Staging in an intercalation compound, with V₁, V₂, V₃, V₄ and μ

Each gallery of an infinite layered host is empty or full, n = 0 or 1. The energy is the sum over i of w = V₁nᵢ₋₁nᵢ + V₂nᵢ₋₂nᵢ + V₃nᵢ₋₃nᵢ + V₄nᵢ₋₄nᵢ − μnᵢ. Bound the least energy per gallery, E₀, over all sequences, for (V₁, V₂, V₃, V₄, μ) = (4, 3, 3, 4, 8), (−2, 3, 2, 3, 9) and (−8, 6, 4, 5, 8).

A sequence is a walk v → v′ on 16 states, the last four symbols, and w(x) is the cost of appending x. For any function u, u(v′) − u(v) telescopes, so E₀ ≥ min [w + u(v′) − u(v)] over all steps. Any cycle's mean cost is an upper bound, and the best u reaches the minimum mean cycle.

For (4, 3, 3, 4, 8), no step is cheaper than appending 1 to 0000, so E₀ ≥ −8. Let fₖ(v) = min [w + fₖ₋₁(v′)], with f₀ = 0, be the least cost of k steps from v.

v | w(0) | w(1) | f₁ | f₂ | f₃ | f₄ | f₅
0000 | 0 | −8 | −8 | −12 | −13 | −14 | −14
0001 | 0 | −4 | −4 | −5 | −6 | −6 | −10
0010 | 0 | −5 | −5 | −6 | −6 | −10 | −12
0011 | 0 | −1 | −1 | −2 | −2 | −4 | −8
0100 | 0 | −5 | −5 | −5 | −10 | −12 | −13
0101 | 0 | −1 | −1 | −1 | −5 | −5 | −10
0110 | 0 | −2 | −2 | −2 | −4 | −8 | −12
0111 | 0 | 2 | 0 | 0 | −1 | −4 | −8
1000 | 0 | −4 | −4 | −8 | −12 | −13 | −14
1001 | 0 | 0 | 0 | −5 | −6 | −6 | −10
1010 | 0 | −1 | −1 | −5 | −5 | −10 | −12
1011 | 0 | 3 | 0 | −2 | −2 | −4 | −8
1100 | 0 | −1 | −1 | −4 | −8 | −12 | −13
1101 | 0 | 3 | 0 | −1 | −5 | −5 | −10
1110 | 0 | 2 | 0 | −1 | −4 | −8 | −12
1111 | 0 | 6 | 0 | 0 | −1 | −4 | −8

Cutting the walk into free pieces of k steps gives E₀ ≥ min fₖ/k = −8, −6, −13/3, −7/2, −14/5. Karp's algorithm finds the cycle (00101), which gives E₀ ≤ −2, leaving gaps of 75%, 50%, 29%, 19%, 10%. Gaps are relative to the full range of the energy per gallery, from the minimum to the maximum mean cycle, 8. Take u = min [fₖ + 2k] over k = 0 to 5. Then no excess Δ = w + u(v′) − u(v) + 2 is negative:

v | u | Δ(0) | Δ(1)
0000 | −8 | 2 | 0
0001 | −2 | 1 | 0
0010 | −3 | 1 | 0
0011 | 0 | 0 | 1
0100 | −4 | 0 | 0
0101 | 0 | 0 | 1
0110 | −2 | 0 | 2
0111 | 0 | 0 | 4
1000 | −6 | 0 | 2
1001 | −1 | 0 | 3
1010 | −2 | 0 | 3
1011 | 0 | 0 | 5
1100 | −4 | 0 | 4
1101 | 0 | 0 | 5
1110 | −2 | 0 | 6
1111 | 0 | 0 | 8

Δ vanishes along 0101 → 1010 → 0100 → 1001 → 0010 → 0101, which repeats (00101), with spacings 3 and 2, so E₀ = (V₂ + V₃ − 2μ)/5 = −2. The only other such cycle, (000011), shares no state with it, so there is no residual entropy. Now vary μ alone. As E₀ is concave, certificates at the crossings and limits (not shown) prove the whole table.

a ground state | E₀ | range
(0) | 0 | μ ≤ 0
(00001) | −μ/5 | 0 ≤ μ ≤ 5
(000011) | (2 − μ)/3 | 5 ≤ μ ≤ 8
(00101) | (6 − 2μ)/5 | 8 ≤ μ ≤ 47/4
(00101101) | (19 − 4μ)/8 | 47/4 ≤ μ ≤ 65/4
(01011) | (20 − 3μ)/5 | 65/4 ≤ μ ≤ 20
(001111) | (16 − 2μ)/3 | 20 ≤ μ ≤ 23
(01111) | (42 − 4μ)/5 | 23 ≤ μ ≤ 28
(1) | 14 − μ | μ ≥ 28

For (−2, 3, 2, 3, 9), no step is cheaper than appending 1 to 0001, so E₀ ≥ −2 − 9 = −11.

v | w(0) | w(1) | f₁ | f₂ | f₃ | f₄ | f₅ | f₆
0000 | 0 | −9 | −9 | −20 | −28 | −34 | −37 | −40
0001 | 0 | −11 | −11 | −19 | −25 | −28 | −31 | −34
0010 | 0 | −6 | −6 | −15 | −20 | −26 | −29 | −32
0011 | 0 | −8 | −8 | −14 | −17 | −20 | −23 | −28
0100 | 0 | −7 | −7 | −15 | −23 | −29 | −32 | −35
0101 | 0 | −9 | −9 | −14 | −20 | −23 | −26 | −30
0110 | 0 | −4 | −4 | −10 | −15 | −21 | −26 | −31
0111 | 0 | −6 | −6 | −9 | −12 | −15 | −20 | −26
1000 | 0 | −6 | −6 | −17 | −25 | −31 | −34 | −37
1001 | 0 | −8 | −8 | −16 | −22 | −25 | −28 | −31
1010 | 0 | −3 | −3 | −12 | −17 | −23 | −29 | −32
1011 | 0 | −5 | −5 | −11 | −14 | −17 | −21 | −26
1100 | 0 | −4 | −4 | −12 | −20 | −26 | −31 | −34
1101 | 0 | −6 | −6 | −11 | −17 | −20 | −23 | −29
1110 | 0 | −1 | −1 | −7 | −12 | −20 | −26 | −31
1111 | 0 | −3 | −3 | −6 | −9 | −12 | −20 | −26

So E₀ ≥ min fₖ/k = −11, −10, −28/3, −17/2, −37/5, −20/3. Karp's algorithm finds the cycle (0001111), which gives E₀ ≤ −31/7, leaving gaps of 148%, 126%, 111%, 92%, 67%, 51%. Gaps are relative to the full range, 31/7. Take u = min [fₖ + (31/7)k] over k = 0 to 6. Then no excess Δ = w + u(v′) − u(v) + 31/7 is negative:

v | u | Δ(0) | Δ(1)
0000 | −114/7 | 31/7 | 0
0001 | −82/7 | 55/7 | 0
0010 | −58/7 | 10/7 | 0
0011 | −36/7 | 36/7 | 0
0100 | −79/7 | 17/7 | 0
0101 | −47/7 | 30/7 | 0
0110 | −31/7 | 0 | 8/7
0111 | −11/7 | 11/7 | 0
1000 | −93/7 | 10/7 | 0
1001 | −61/7 | 34/7 | 0
1010 | −48/7 | 0 | 11/7
1011 | −15/7 | 15/7 | 0
1100 | −62/7 | 0 | 4/7
1101 | −26/7 | 9/7 | 0
1110 | −31/7 | 0 | 29/7
1111 | 0 | 0 | 10/7

Δ vanishes along 1111 → 1110 → 1100 → 1000 → 0001 → 0011 → 0111 → 1111, which repeats (0001111), with spacings 4, 1, 1 and 1, so E₀ = (3V₁ + 2V₂ + V₃ + V₄ − 4μ)/7 = −31/7. No other cycle ties. A cheapest fault, …(0001111) 001111 (0001111)…, pays 4/7 on 1100 → 1001. Now vary μ alone.

a ground state | E₀ | range
(0) | 0 | μ ≤ −1
(000011) | (−1 − μ)/3 | −1 ≤ μ ≤ 2
(0000111) | (−1 − 3μ)/7 | 2 ≤ μ ≤ 11/2
(00001111) | (1 − 2μ)/4 | 11/2 ≤ μ ≤ 13/2
(0001111) | (5 − 4μ)/7 | 13/2 ≤ μ ≤ 10
(001111) | (5 − 2μ)/3 | 10 ≤ μ ≤ 13
(1) | 6 − μ | μ ≥ 13

For (−8, 6, 4, 5, 8), no step is cheaper than appending 1 to 0001, so E₀ ≥ −8 − 8 = −16.

v | w(0) | w(1) | f₁ | f₂ | f₃ | f₄ | f₅ | f₆
0000 | 0 | −8 | −8 | −24 | −34 | −40 | −41 | −42
0001 | 0 | −16 | −16 | −26 | −32 | −33 | −34 | −36
0010 | 0 | −2 | −2 | −14 | −19 | −25 | −31 | −35
0011 | 0 | −10 | −10 | −16 | −17 | −18 | −20 | −30
0100 | 0 | −4 | −4 | −15 | −25 | −31 | −35 | −40
0101 | 0 | −12 | −12 | −17 | −23 | −24 | −25 | −32
0110 | 0 | 2 | 0 | −5 | −10 | −20 | −29 | −35
0111 | 0 | −6 | −6 | −7 | −8 | −10 | −20 | −29
1000 | 0 | −3 | −3 | −19 | −29 | −35 | −40 | −41
1001 | 0 | −11 | −11 | −21 | −27 | −28 | −29 | −31
1010 | 0 | 3 | 0 | −9 | −15 | −25 | −31 | −35
1011 | 0 | −5 | −5 | −11 | −12 | −13 | −20 | −29
1100 | 0 | 1 | 0 | −10 | −20 | −29 | −35 | −40
1101 | 0 | −7 | −7 | −12 | −18 | −19 | −25 | −31
1110 | 0 | 7 | 0 | 0 | −10 | −20 | −29 | −35
1111 | 0 | −1 | −1 | −2 | −3 | −10 | −20 | −29

So E₀ ≥ min fₖ/k = −16, −13, −34/3, −10, −41/5, −7. Karp's algorithm finds the cycle (0001111), which gives E₀ ≤ −5, leaving gaps of 169%, 123%, 97%, 77%, 49%, 31%. Gaps are relative to the full range, 13/2. Take u = min [fₖ + 5k] over k = 0 to 6. Then no excess Δ = w + u(v′) − u(v) + 5 is negative:

v | u | Δ(0) | Δ(1)
0000 | −20 | 5 | 0
0001 | −17 | 16 | 0
0010 | −6 | 0 | 1
0011 | −6 | 6 | 0
0100 | −11 | 1 | 0
0101 | −8 | 7 | 0
0110 | −5 | 0 | 9
0111 | −1 | 1 | 0
1000 | −15 | 0 | 0
1001 | −12 | 11 | 0
1010 | −6 | 0 | 6
1011 | −1 | 1 | 0
1100 | −10 | 0 | 4
1101 | −3 | 2 | 0
1110 | −5 | 0 | 14
1111 | 0 | 0 | 4

Δ vanishes along 1111 → 1110 → 1100 → 1000 → 0001 → 0011 → 0111 → 1111, which repeats (0001111), with spacings 4, 1, 1 and 1, so E₀ = (3V₁ + 2V₂ + V₃ + V₄ − 4μ)/7 = −5. Other cycles, such as (00001111), have no excess either. In all, 9 steps on 8 states lie on such cycles. The largest eigenvalue of their adjacency matrix is the root 1.0970 of x⁸ − x − 1, whose logarithm, 0.093, is the residual entropy per gallery. Now vary V₂ alone.

a ground state | E₀ | range
(1) | V₂ − 7 | V₂ ≤ 2/5
(0001111) | (2V₂ − 47)/7 | 2/5 ≤ V₂ ≤ 6
(00001111) | (V₂ − 26)/4 | 6 ≤ V₂ ≤ 22/3
(0000111) | (V₂ − 40)/7 | 22/3 ≤ V₂ ≤ 12
(000011) | −4 | V₂ ≥ 12